A sum of squares for a cluster–Ising model on a graph of eight sites and ten bonds

Each site has a spin ½ with Pauli matrices X, Y, Z, and a string is a product of these. Enclose the lowest eigenvalue E₀ of
  (a) H = −X₁Z₂Z₃Z₄ − 3Z₁X₂Z₅ − 3Z₁X₃Z₅ − Z₁X₄Z₆Z₇ − Z₂Z₃X₅Z₈ − 3Z₄X₆Z₈ − 3Z₄X₇Z₈ − Z₅Z₆Z₇X₈ − Z₁Z₂ − Z₁Z₃ − Z₁Z₄ − Z₂Z₅ − Z₃Z₅ − Z₄Z₆ − Z₄Z₇ − Z₅Z₈ − Z₆Z₈ − Z₇Z₈
  (b) H = −2X₁Z₂Z₃Z₄ − 2Z₁X₂Z₅ − 2Z₁X₃Z₅ − 2Z₁X₄Z₆Z₇ − 2Z₂Z₃X₅Z₈ − 2Z₄X₆Z₈ − 2Z₄X₇Z₈ − 2Z₅Z₆Z₇X₈ − Y₁Y₂ − Y₁Y₃ − Y₁Y₄ − Y₂Y₅ − Y₃Y₅ − Y₄Y₆ − Y₄Y₇ − Y₅Y₈ − Y₆Y₈ − Y₇Y₈

Bounds are rounded outwards (lower ones down, upper ones up). Unless stated otherwise, percentages come from the rounded numbers as printed.

(a) Giving each term its own lowest eigenvalue, E₀ ≥ −26. The aim is to write the energy as a constant plus squares A†A, whose means cannot be negative. H is unchanged by the site permutations (1 4)(2 6 3 7)(5 8), (2 3) and (1 5)(4 8). Average the ground state over the group that these generate, and write ≃ between operators that then have equal means. Then H ≃ −4X₁Z₂Z₃Z₄ − 12Z₁X₂Z₅ − 8Z₁Z₂ − 2Z₁Z₄. In A†A, two strings with real coefficients leave a cross term only if they commute, and a relative factor i reverses that. Take
  A₁ = 5 − 4X₁Z₂Z₃Z₄ − 2Z₁Z₄ − X₂ − iY₁Z₃Z₄
    A₁†A₁ = 47 − 40X₁Z₂Z₃Z₄ − 20Z₁Z₄ − 10X₂ − 8Z₁Z₂ + 4Z₁X₂Z₄ + 4X₁Z₃ ≃ 47 − 40X₁Z₂Z₃Z₄ − 20Z₁Z₄ − 10X₂ − 8Z₁Z₂ + 4Z₁X₂Z₄ + 4X₁Z₂
  A₂ = 3 − 3Z₁X₂Z₅ − Z₂Z₅ − iY₂Z₅
    A₂†A₂ = 20 − 18Z₁X₂Z₅ − 6Z₂Z₅ − 6Z₁Z₂ + 2X₂ ≃ 20 − 18Z₁X₂Z₅ − 12Z₁Z₂ + 2X₂
  A₃ = 3Z₂ − 8Z₅ + iZ₃Y₅ + 7Z₁X₂
    A₃†A₃ = 123 − 48Z₂Z₅ − 16Z₃X₅ − 112Z₁X₂Z₅ ≃ 123 − 48Z₁Z₂ − 16X₁Z₂ − 112Z₁X₂Z₅
Let W = 4A₁†A₁ + 20A₂†A₂ + A₃†A₃, and compare it with the energy term by term:
operator | coefficient in W | in 40H
X₁Z₂Z₃Z₄ | 4·(−40) = −160 | −160
Z₁X₂Z₅ | 20·(−18) − 112 = −472 | −480
Z₁Z₂ | 4·(−8) + 20·(−12) − 48 = −320 | −320
Z₁Z₄ | 4·(−20) = −80 | −80
X₂ | 4·(−10) + 20·2 = 0 | 0
Z₁X₂Z₄ | 4·4 = 16 | 0
X₁Z₂ | 4·4 − 16 = 0 | 0
1 | 4·47 + 20·20 + 123 = 711 | 0
So 40H ≃ W − 711 − 8Z₁X₂Z₅ − 16Z₁X₂Z₄. As ⟨W⟩ ≥ 0 and no string's mean exceeds 1 in size, E₀ ≥ (−711 − 8 − 16)/40 = −147/8 = −18.375.

For an upper bound, start from the state with X₁Z₂Z₃Z₄ = Z₁X₂Z₅ = Z₁X₃Z₅ = Z₁X₄Z₆Z₇ = Z₅Z₆Z₇X₈ = Z₂Z₃X₅Z₈ = Z₄X₆Z₈ = Z₄X₇Z₈ = 1. With c = cos θ and s = sin θ, U = exp(iθG/2) has U†PU = cP + i·sPG if P anticommutes with G. Apply U in turn for
  G = Z₆Z₇Y₈, c₁ = 12/13, s₁ = 5/13
  G = Y₁Z₂Z₃, c₂ = 12/13, s₂ = 5/13
Only products of the fixed strings have nonzero means in the starting state, so ⟨X₁Z₂Z₃Z₄⟩ = ⟨Z₁X₄Z₆Z₇⟩ = c₂ = 12/13, ⟨Z₁X₂Z₅⟩ = ⟨Z₁X₃Z₅⟩ = ⟨Z₄X₆Z₈⟩ = ⟨Z₄X₇Z₈⟩ = 1, ⟨Z₂Z₃X₅Z₈⟩ = ⟨Z₅Z₆Z₇X₈⟩ = c₁ = 12/13, ⟨Z₁Z₂⟩ = ⟨Z₁Z₃⟩ = ⟨Z₂Z₅⟩ = ⟨Z₃Z₅⟩ = ⟨Z₄Z₆⟩ = ⟨Z₄Z₇⟩ = ⟨Z₆Z₈⟩ = ⟨Z₇Z₈⟩ = 0, ⟨Z₁Z₄⟩ = s₂ = 5/13, ⟨Z₅Z₈⟩ = s₁ = 5/13. This gives ⟨H⟩ = −12/13 − 3 − 3 − 12/13 − 12/13 − 3 − 3 − 12/13 − 5/13 − 5/13 = −214/13 ≤ −16.4615.

Hence −18.375 ≤ E₀ ≤ −16.4615, a gap of 12% of the trial energy's depth below the spectrum's mean (at 0). Numerically (uncertified) E₀ ≈ −17.7865, so the upper bound has 69% of the slack. Of the unrounded lower bound's slack in the ground state, in shares rounded to add up, the squares in turn hold 33%, 11%, 12%, and the leftover terms 44%.

(b) Term by term, E₀ ≥ −26. Average as before. Then H ≃ −8X₁Z₂Z₃Z₄ − 8Z₁X₂Z₅ − 8Y₁Y₂ − 2Y₁Y₄. Take
  A₁ = 9 − 8Z₄X₇Z₈ − 2Y₅Y₈ − 3Y₆Y₈
    A₁² = 158 − 144Z₄X₇Z₈ − 36Y₅Y₈ − 54Y₆Y₈ + 12Y₅Y₆ ≃ 158 − 144Z₁X₂Z₅ − 36Y₁Y₄ − 54Y₁Y₂ + 12Y₁Y₆
  A₂ = 9 − 8Z₅Z₆Z₇X₈ − 5Y₂Y₅
    A₂² = 170 − 144Z₅Z₆Z₇X₈ − 90Y₂Y₅ ≃ 170 − 144X₁Z₂Z₃Z₄ − 90Y₁Y₂
Let W = A₁² + A₂²:
operator | in W | in 18H
X₁Z₂Z₃Z₄ | −144 | −144
Z₁X₂Z₅ | −144 | −144
Y₁Y₂ | −54 − 90 = −144 | −144
Y₁Y₄ | −36 | −36
Y₁Y₆ | 12 | 0
1 | 158 + 170 = 328 | 0
So 18H ≃ W − 328 − 12Y₁Y₆. Thus E₀ ≥ (−328 − 12)/18 = −170/9 ≥ −18.8889.

For an upper bound, start from the state with X₁Z₂Z₃Z₄ = Z₁X₂Z₅ = Z₁X₃Z₅ = Z₁X₄Z₆Z₇ = Z₅Z₆Z₇X₈ = Z₂Z₃X₅Z₈ = Z₄X₆Z₈ = Z₄X₇Z₈ = 1. Apply U for
  G = Z₁X₂X₅Y₈, c₁ = 24/25, s₁ = 7/25
Then ⟨X₁Z₂Z₃Z₄⟩ = ⟨Z₁X₄Z₆Z₇⟩ = ⟨Z₂Z₃X₅Z₈⟩ = ⟨Z₅Z₆Z₇X₈⟩ = 1, ⟨Z₁X₂Z₅⟩ = ⟨Z₁X₃Z₅⟩ = ⟨Z₄X₆Z₈⟩ = ⟨Z₄X₇Z₈⟩ = c₁ = 24/25, ⟨Y₁Y₂⟩ = ⟨Y₁Y₃⟩ = ⟨Y₂Y₅⟩ = ⟨Y₃Y₅⟩ = ⟨Y₄Y₆⟩ = ⟨Y₄Y₇⟩ = ⟨Y₆Y₈⟩ = ⟨Y₇Y₈⟩ = 0, ⟨Y₁Y₄⟩ = ⟨Y₅Y₈⟩ = s₁ = 7/25. This gives ⟨H⟩ = −2 − 2·(24/25) − 2·(24/25) − 2 − 2 − 2·(24/25) − 2·(24/25) − 2 − 7/25 − 7/25 = −16.24.

Hence −18.8889 ≤ E₀ ≤ −16.24, a gap of 16% of the trial energy's depth below the spectrum's mean (at 0). Numerically E₀ ≈ −17.1301, so the lower bound has 66% of the slack. The squares hold 20%, 48%, and the leftover terms 32%.